Can H₉⁸⁺ as a centred square antiprism hold together at any size?

Nucleus 1 (charge 1) is at (0,0,0); nuclei 2–5 (charge 1) are at height z = 0.6a, 0.7a from the z axis, at azimuths 0°, 90°, 180° and 270°; nuclei 6–9 (charge 1) are at height z = −0.6a, 0.7a from the z axis, at azimuths 45°, 135°, 225° and 315°. They are held fixed. An electron in ℝ³, at distances r₁, …, r₉ from them, has H = −½Δ − 1/r₁ − … − 1/r₉ in atomic units. Does its ground energy E(a), plus the nuclear repulsion, ever fall below hydrogen's −0.5? If the charges are multiplied by t, below which t* does some size fall under the scaled atom's −0.5t²?

Bounds are rounded outwards (lower ones down, upper ones up), with coefficients of −1/a² rounded up and sizes after "up to" rounded down. The gap comes from the printed bounds.

The point group D₄d makes the sites within {2–9} equivalent. The repulsion is u/a with u = 8/0.922 + 8/0.990 + 8/1.31 + 4/1.4 + 8/1.76, which with exact distances is between 30.2 and 30.3. So H₉⁸⁺ can be bound only where B = a(−0.5 − E) exceeds u.

Large a. For any vector field F, ‖∇ψ + Fψ‖² ≥ 0 shows that E is above the least value of W = potential + ½div F − ½F². Take F radial, of size Z(1 − r²/(0.46a)²), within 0.46a of each nucleus Z, and zero elsewhere. There the other charges Z′, at distances xa, attract by at most Φ/a + Gr/a², with Φ = Σ Z′/x and G = Σ Z′/(x(x − 0.46)). So W ≥ −Z²/2 − Φ/a − Gr/a² + (Z²r²/2 − 2Zr)/(0.46a)². Minimizing over r leaves −Z²/2 − Φ/a − (2 + 0.2116G/Z)²/(0.4232a²). Outside, W is harmonic, and it jumps up on leaving a sphere, so it is no lower. With exact distances and Φ and G rounded up, E is above the least of these:
site 1: Φ = 8/0.922 ≈ 8.68 and G = 8/(0.922×0.462) ≈ 18.79, giving −0.5 − 8.68/a − 84.4/a²;
site 2: Φ = 1/0.922 + 2/0.990 + 2/1.31 + 1/1.4 + 2/1.76 ≈ 6.48 and G = 1/(0.922×0.462) + 2/(0.990×0.530) + 2/(1.31×0.854) + 1/(1.4×0.94) + 2/(1.76×1.30) ≈ 9.58, giving −0.5 − 6.48/a − 38.4/a².

Small a. E rises with a (Lieb–Simon) from the united atom's −40.5, so B ≤ u up to a = 30.2/40 ≥ 0.75. Birman–Schwinger floors carry that on. They keep 2 shells of Sturmians a site, and overstate the attraction by giving all later shells the next one's strength, 1/3:
E(0.75) ≥ −10.7 covers a ≤ 30.2/10.2, so up to 2.9.
E(2.9) ≥ −6.73 covers a ≤ 30.2/6.23, so up to 4.8.
From 4.8 on, the large-a formula gives B ≤ 26.3 ≤ 30.2. So no size of this H₉⁸⁺ is bound. With 1 shell the steps only get to 2.4. It takes 2 steps with 2 shells (20 ms) and 2 steps with 3 shells (30 ms).

Charges times t, at size a/t, have t² times the energy and t³ times the repulsion, so t* = sup B/u. (Below it the cluster beats one atom and bare nuclei, though it may still break up in other ways.) The floors below use 16 shells, or where starred Neumann bracketing with a sphere around each nucleus. Between rows E rises, and a²E lies above its chord, being a minimum of functions linear in a. That gives a ceiling on B throughout the stretch from the row before. The last column, from Gaussians, is uncertified.
a | E ≥ | B ≤ | B ≤, throughout | B ≈
0.5 | −13.84 | 6.67 | 6.92 | 6.66
1 | −8.329 | 7.83 | 7.83 | 7.83
1.5 | −6.027 | 8.30 | 8.30 | 8.29
2 | −4.755 | 8.51 | 8.51 | 8.51
2.5 | −3.947 | 8.62 | 8.62 | 8.61
3 | −3.390 | 8.67 | 8.67 | 8.67
4 | −2.676 | 8.71 | 8.73 | 8.69
5 | −2.243 | 8.72 | 8.74 | 8.69
6 | −1.955 | 8.73 | 8.75 | 8.68
8 | −1.601 | 8.81 | 8.85 | 8.68
10 | −1.397 | 8.97 | 8.98 | 8.68
12 | −1.271 | 9.26 | 9.26 | 8.68
15 | −1.162 | 9.93 | 9.93 | 8.68
20 | −1.085* | 11.70 | 11.70 | 8.68
25 | −0.9500* | 11.25 | 11.71 | 8.68
30 | −0.8601* | 10.81 | 11.25 | 8.68
Beyond 30, the large-a formula gives B ≤ 11.5. As a → ∞, hydrogen's 1s orbital takes B to its Φ, at least 8.67. The ceiling 11.71 comes from 20 ≤ a ≤ 25. So 8.67/30.3 ≤ t* ≤ 11.71/30.2, or t* is in [0.286, 0.388], a gap of 36% of the lower end.